A spin-1 Coulomb problem with Weyl spin–orbit coupling, in a Zeeman field

In effective atomic units, H = ½p² + 0.2S·p − S_z − 1/r, with spin-1 matrices S. Enclose E, the lowest level with J_z = L_z + S_z = 1, in the 3D continuum.

Bounds are rounded outwards (lower ones down, upper ones up), and each ε up to which W ≥ 0 is proved is rounded down. Gaps and percentages come from the printed numbers.

Without the attraction, H₀ has the lowest band ½p² − √((0.2p_x)² + (0.2p_y)² + (0.2p_z − 1)²). At its minimum the spin lies along the field, and the energy is E₀ = −0.2²/2 − 1 = −1.02.

Absorbing the coupling into a matrix gauge field costs at most (0.04 + 0.04)/2, so the diamagnetic inequality gives E ≥ −0.5 − 0.04 − 1 = −1.54. Giving 0.415p² to the attraction puts its lowest level in this sector, n = 1, at −0.5/0.83. Then the band of H₀ − 0.415p² starts at −0.2²/0.34 − 1 = −19/17. Together, E ≥ −1.7201. From above, the trial function e^(−λr) with nℓ, m, spin = 1s, 0, +1 has ⟨H⟩ = 0.5λ² − λ − 1, and λ = 1 gives E ≤ −1.5.

To prove E ≥ ε, show that H − ε has no negative eigenvalue. For a share t of the kinetic energy, write H − ε = [t(p² + λ²)/2 − 1/r] + W. The bracket is diagonal in the Sturmians, which are Coulomb functions with the common exponent λ and ⟨1/r⟩ = 1, here times i^ℓ. Its entries are tλn − 1, with n = radial nodes + ℓ + 1, so only the first few are negative. If W ≥ 0, then W ≥ WP(PWP)⁻¹PW for any projector P (Aronszajn), and with P on a few Sturmians that leaves a finite matrix. For one function φ, with w = ⟨s, Wφ⟩ on each Sturmian s, the determinant changes sign, so that one negative eigenvalue is lifted, if ⟨φ, Wφ⟩ + Σw²/(tλn − 1) < 0. Sturmians left out of a table have w = 0.

Take t = 0.84, λ = 1 and ε = −1.548. Then the band of H₀ − 0.42p² starts at −0.2²/0.32 − 1 = −1.125. That is at least ε + tλ²/2 = −1.128, so W ≥ 0. For the single Sturmian φ with nℓ, m, spin = 1s, 0, +1,
  Wφ = [0.16/r + 1.048 + 0.2S·p − S_z]φ.
The table has each operator's element between s and φ at λ = 1. By scaling, w is their sum with the weights 1.048, 0.2 and −1, plus 0.16 for s = φ.
s (nℓ, m, spin) | overlap | S·p | S_z | w | tλn − 1 | w²/(tλn − 1)
1s, 0, +1 | 1 | 0 | 1 | 0.2080 | −0.16 | −0.2704
2s, 0, +1 | −√2/2 | 0 | −√2/2 | −0.03394 | 0.68 | 0.0017
2p, 1, 0 | 0 | −√2/2 | 0 | −0.1414 | 0.68 | 0.02940
2p, 0, +1 | 0 | √2/2 | 0 | 0.1414 | 0.68 | 0.02940
The last column and ⟨φ, Wφ⟩ = 0.2080 add up to −0.0019 < 0. That lifts the bracket's only negative entry, so E ≥ −1.548.

A mixture φ = Σ c·s does better, at t = 0.65, λ = 1.2 and ε = −1.529. Then the band of H₀ − 0.325p² starts at −0.2²/0.7 − 1 = −37/35. That covers ε + tλ²/2 = −1.061. With ⟨X⟩ for ⟨s, Xφ⟩ at λ = 1.2,
  w = ⟨s, Wφ⟩ = 0.42·n·c + 0.809⟨1⟩ + 0.2⟨S·p⟩ − ⟨S_z⟩.
s (nℓ, m, spin) | c | ⟨1⟩ | ⟨S·p⟩ | ⟨S_z⟩ | w | tλn − 1 | w²/(tλn − 1)
1s, 0, +1 | 20 | 17.845 | −2.1213 | 17.845 | 4.567 | −0.22 | −94.81
2s, 0, +1 | −2 | −15.12 | 0 | −15.12 | 1.208 | 0.56 | 2.606
2p, 1, 0 | 1 | 1.6667 | −14.142 | 0 | −0.6400 | 0.56 | 0.73
2p, 0, +1 | −2 | −3.333 | 14.14 | −3.333 | 1.785 | 0.56 | 5.690
3s, 0, +1 | 0 | 2.0412 | 1.2247 | 2.0412 | −0.1449 | 1.34 | 0.016
3p, 1, 0 | 0 | −0.8333 | 2.000 | 0 | −0.2741 | 1.34 | 0.056
3p, 0, +1 | 0 | 1.667 | −2.000 | 1.667 | −0.7184 | 1.34 | 0.39
3d, 2, −1 | 0 | 0 | −1.414 | 0 | −0.2828 | 1.34 | 0.060
3d, 1, 0 | 0 | 0 | 2.000 | 0 | 0.4000 | 1.34 | 0.12
3d, 0, +1 | 0 | 0 | −1.732 | 0 | −0.3464 | 1.34 | 0.090
Here Σ cw = 84.71 and the last column sums to −85.05. Their total is negative, so E ≥ −1.529.

Now P takes all Sturmians with n ≤ N. The upper bound is Rayleigh–Ritz's in the same shells, with its own λ, and both are checked in interval arithmetic.
N | functions | λ | t | lower | upper | gap/binding | seconds, given λ
1 | 1 | 1 | 0.84 | −1.547 | −1.500 | 0.093 | 0.009
2 | 4 | 1.2 | 0.65 | −1.52796 | −1.52614 | 0.0036 | 0.009
3 | 10 | 1.2 | 0.65 | −1.527140 | −1.527073 | 1.3e-4 | 0.009
5 | 31 | 1.2 | 0.65 | −1.52711697 | −1.52711685 | 2.4e-7 | 0.01
The binding energy obeys 0.50711685 ≤ E₀ − E ≤ 0.50711697, and relative gaps use its lower end. The earlier lower bounds fall short of the best upper one by 2.5% (diamagnetic inequality), 38% (shared kinetic energy), 4.1% (one-function projection) and 0.37% (mixture).

Perturbation theory from −1/2 adds −1 at first order, and −0.04 (ℓ = 1) at second order. Its total, −1.5400, is below the best lower bound by 2.5% of the binding energy.

At N = 3 and λ = 1.2, a small t leaves more Sturmians with tλn < 1, and a large t makes W ≥ 0 fail sooner:
t | 1/(tλ) | W ≥ 0 is proved up to ε = | lower
0.07 | 11.9 | −1.0720 | none found
0.2 | 4.17 | −1.1690 | none found
0.4 | 2.08 | −1.3214 | −1.52724
0.65 | 1.28 | −1.5252 | −1.527140
0.82 | 1.02 | −1.7016 | −1.702

The best Ritz function's moments (uncertified), with the first trial's in brackets, are ⟨1/r⟩ ≈ 1.01 (1.00), ⟨r⟩ ≈ 1.48 (1.50), ⟨S·p⟩ ≈ −0.270 (0) and ⟨S_z⟩ ≈ 0.996 (1.00). The weights of ℓ = 0, 1 and 2 are 0.9584, 0.0410 and 5.9e-4.

Other levels, bounded the same way:
sector | level | lower | upper | level − E ≥ | ≤
J_z = 0 | 1 | −1.15076 | −1.15075 | 0.37635 | 0.37637
J_z = 2 | 1 | −1.14849 | −1.14847 | 0.37862 | 0.37865
J_z = −1 | 1 | −1.07758 | −1.07757 | 0.44953 | 0.44955

The sector's lowest level of H + gS_z is concave in g, and its slope is the mean ⟨S_z⟩. So the chords between lower bounds at ±g and E ≤ −1.52711685 enclose that mean.
g | lower at g | lower at −g | mean ≥ | ≤
0.3 | −1.22868494 | −1.82604569 | 0.9947 | 0.9965
0.03 | −1.49724656 | −1.55699216 | 0.99567 | 0.99585
0.003 | −1.52412971 | −1.53010428 | 0.995713 | 0.995810